A parabolic quantum dot with Rashba coupling in a magnetic field

An electron in the continuum plane has H = ½π² + 18r² + ½(σ_xπ_y − σ_yπ_x) − 0.25σ_z, with π = p + 1.75(−y, x) for a field B = 3.5, Pauli matrices σ and ħ = m = e = 1. Enclose E, the lowest level with J = L_z + σ_z/2 = 1/2.

Bounds, including intermediate ones, are rounded outwards (lower ones down, upper ones up). Relative gaps and percentages come from the printed numbers.

The Fock–Darwin frequencies are Ω = √(36 + 3.0625) = 6.25 and Ω ± B/2 = 8 and 4.5. With n₊ and n₋ circular quanta, L_z = n₊ − n₋ and the energy is 6.25 + 8n₊ + 4.5n₋ − 0.25σ_z. The coupling raises n₊ while turning ↑ to ↓, with the squared element (0.5·8)²(n₊ + 1)/6.25 = 2.56(n₊ + 1), and raises n₋ while turning ↓ to ↑, with 0.81(n₋ + 1). The sector is a chain with energies aᵢ and bonds bᵢ from i to i + 1:
i | n₊, n₋, spin | aᵢ | bᵢ²
0 | 0, 0, ↑ | 6 | 2.56
1 | 1, 0, ↓ | 14.5 | 0.81
2 | 1, 1, ↑ | 18.5 | 5.12
3 | 2, 1, ↓ | 27 | 1.62
4 | 2, 2, ↑ | 31 | 7.68
5 | 3, 2, ↓ | 39.5 | 2.43

Read as a gauge field, the coupling costs 0.25, and the diamagnetic inequality gives H ≥ 6 − 0.25 − 0.25 = 5.5. Completing a square on each mode instead leaves 6.25 − 0.25 − 0.32 for ↑ and 6.25 + 0.25 − 0.18 for ↓, so H ≥ 5.68.

Cutting the chain gives upper bounds. For lower bounds, Cauchy–Schwarz trades each bond b of the tail for shifts −w and −b²/w of its two sites. If the tail then stays above ε, there are at most as many levels below ε as negative pivots dᵢ = aᵢ − ε − bᵢ²/dᵢ₊₁.

Keep 3 sites, with w alternating between 0.25 and 0.065 from b₂ on. Site 3 becomes 27 − 0.065 − 5.12/0.25 ≥ 6.455000, and site 4 becomes 31 − 0.25 − 1.62/0.065 ≥ 5.826923. Every two sites these rise by 2.3 and 0.038. At ε = 5.706714:
  d₂ = 12.793286 − 0.25 ≈ 12.54329
  d₁ = 8.793286 − 0.81/12.54329 ≈ 8.7287096
  d₀ = 0.293286 − 2.56/8.7287096 ≈ 0.00000095
With no negative pivots, E ≥ 5.706714. The plain cut at ε = 5.706756 has
  d₂ = 12.793244
  d₁ = 8.793244 − 0.81/12.793244 ≈ 8.72992933
  d₀ = 0.293244 − 2.56/8.72992933 ≈ −0.000000069
With one negative pivot, E ≤ 5.706756.

Keep 4 sites, with w alternating between 0.065 and 0.23 from b₃ on. Site 4 becomes 31 − 0.23 − 1.62/0.065 ≥ 5.84692307, and site 5 becomes 39.5 − 0.065 − 7.68/0.23 ≥ 6.04369565. Every two sites these rise by 0.038 and 1.4. At ε = 5.70671639:
  d₃ = 21.29328361 − 0.065 ≈ 21.2283
  d₂ = 12.79328361 − 5.12/21.2283 ≈ 12.552096
  d₁ = 8.79328361 − 0.81/12.552096 ≈ 8.728752555
  d₀ = 0.29328361 − 2.56/8.728752555 ≈ 0.0000000069
With no negative pivots, E ≥ 5.70671639. The plain cut at ε = 5.70671652 has
  d₃ = 21.29328348
  d₂ = 12.79328348 − 5.12/21.2932835 ≈ 12.552832072
  d₁ = 8.79328348 − 0.81/12.552832072 ≈ 8.7287562088
  d₀ = 0.29328348 − 2.56/8.7287562088 ≈ −0.00000000035
With one negative pivot, E ≤ 5.70671652.

In exact arithmetic, with gaps relative to the oscillator energy 6.25:
sites | first w | lower | upper | relative gap | seconds
1 | 0.3 | 5.69 | 6.01 | 0.051 | 0.03
2 | 0.065 | 5.7067 | 5.7088 | 3.4e-4 | 0.03
3 | 0.25 | 5.706714 | 5.706756 | 6.7e-6 | 0.04
4 | 0.065 | 5.70671639 | 5.70671652 | 2.1e-8 | 0.04

The eigenstate's weights on sites 0 to 3 are about 0.9673, 0.0325, 1.7e-4 and 1.9e-6 (uncertified). They give ⟨σ_z⟩ ≈ 0.935. Second-order perturbation theory from site 0 gives 6 − 2.56/8.5 ≈ 5.69882, which is below the best lower bound by 0.13% of 6.25.

The lowest level at six values of J:
J | without the coupling | lower | upper
3/2 | 14 | 13.43141 | 13.43142
1/2 | 6 | 5.70671 | 5.70672
−1/2 | 6.5 | 6.29747 | 6.29748
−3/2 | 11 | 10.61300 | 10.61301
−5/2 | 15.5 | 14.94247 | 14.94248
−7/2 | 20 | 19.28312 | 19.28313
Of these, J = 1/2 is the lowest. Any other J has n₊ ≥ 2 or n₋ ≥ 4, so its quanta carry at least 16. Completing squares with a share 0.15 of that energy absorbs the coupling, and leaves at least 6.25 + 0.85·16 + min(−0.25 − 0.32/0.15, 0.25 − 0.18/0.15) ≥ 17.466, so J = 1/2 is the ground state.